Two qubits with XX coupling, and one mode with transverse coupling

With Pauli matrices X, Y, Z and an untruncated oscillator a, in units of a's quantum,
H = 1.5(Z₁ + Z₂) − 0.5X₁X₂ + a†a + 0.4(X₁ + X₂)(a + a†).
Bound the ground energy E from below, by sums of squares and by constraints on the ground state's moments.

Bounds are rounded outwards (lower ones down, upper ones up). Gaps and percentages come from the printed numbers.

H is real and commutes with Z₁Z₂(−1)^(a†a) and the relabelling (2 → 1, 1 → 2). A Ritz state with up to 8 quanta gives E ≤ −3.15996053, which is S ≈ 0.119 below the uncoupled level at −3.041. Dropping the square A†A with A = 0.4(X₁ + X₂) + a leaves −0.32 + 1.5(Z₁ + Z₂) − 0.82X₁X₂, so E ≥ −3.4301, a gap of 2.3 S.

Any other squares A†A may be dropped too, if what remains acts on the qubits alone. Letting A combine a, a† and qubit operators of the same symmetry gives −3.1643, closing 98% of that gap. Further terms in A, the best pair first, with the runners-up in brackets:
X₁X₂a and X₁X₂a†: −3.160044, 99.97% closed (in their place, the pair with Z₁Z₂a would reach about −3.160323 and that with Y₁Y₂a −3.160544).

Pruned and rounded, such a certificate is H = R + Σ Qᵢⱼvᵢ†vⱼ, with Q positive semidefinite and given by its lower triangle:
v = (X₁ + X₂, i(Y₁ + Y₂), X₁Z₂ + Z₁X₂, a, a†, X₁X₂a),
Q = [0.386; −0.347, 0.352; 0.082, −0.06, 0.029; 0.119, −0.083, −0.017, 0.462; 0.164, −0.166, 0.033, 0, 0.083; 0.117, 0.016, 0.083, 0, 0, 0.455].
Expanding reproduces H's terms with oscillators, here up to adjoints and relabelling:
X₁a: 0.119 + 0.164 + 0.117 = 0.4
a†a: 0.462 + 0.083 + 0.455 = 1
iY₁a: 0.083 − 0.166 + 0.083 = 0
X₁Z₂a: −0.016 − 0.017 + 0.033 = 0
What remains is R = −1.617 + 0.642(Z₁ + Z₂) − 1.032X₁X₂ − 0.762Y₁Y₂ − 0.24Z₁Z₂, whose lowest eigenvalue gives E ≥ −3.171. This short version closes 96% of the first gap.

Allowing every A that is linear in the oscillator is the same as minimizing ⟨H⟩ over moments of degree 2 with all ⟨A†A⟩ ≥ 0, and gives −3.1599646. An eigenstate also has ⟨[H, O]⟩ = 0.
A ground state has ⟨O†[H, O]⟩ ≥ 0 as well, since O cannot lower its energy. One case limits the fourth moment:
O = a²: ⟨0.8(X₁a†²a + X₂a†²a) + 2a†²a²⟩ ≤ 0.

In the table O runs over the products whose commutator fits the degree, and ⟨Oᵢ†[H, Oⱼ]⟩ is a positive matrix.
constraints | moments | lower bound | gap/S | time
degree 2: squares | 19 | −3.1599646 | 3.4e-5 | 20 ms
and [H, O] | 19 | −3.1599622 | 1.4e-5 | 20 ms
and O†[H, O] | 19 | −3.1599622 | 1.4e-5 | 40 ms
degree 4: squares alone | 44 | −3.1599646 | 3.4e-5 | 20 ms
and O†[H, O] for O = a² | 44 | −3.15996093 | 3.4e-6 | 30 ms
and [H, O] | 44 | −3.15996075 | 1.8e-6 | 30 ms
and O†[H, O] | 44 | −3.15996055* | 1.7e-7 | 70 ms
*Proved, but the solver was too inaccurate to tell whether these constraints give more.
Squares of degree 4 alone gain nothing, as their quartic terms cannot cancel. The solver's residuals are bounded with the ground state's ‖aᵏψ‖ ≤ 0.8ᵏ, which follows from taking those powers for O. Maximizing ⟨H⟩ under the last row's constraints gives E ≤ −3.1599605 with no trial state.

With ⟨H⟩ held below the Ritz bound, the sixth row encloses these moments of the equal mixture of ground states:
moment | first row's optimum (uncertified) | proved
⟨Z₁⟩ | −0.943 | [−0.9436, −0.9434]
⟨X₁X₂⟩ | 0.229 | [0.2285, 0.2286]
⟨X₁a⟩ | −0.168 | [−0.1682, −0.1681]
⟨a²⟩ | 0.135 | [0.1345, 0.1346]
⟨a†a⟩ | 0.054 | [0.0538, 0.0539]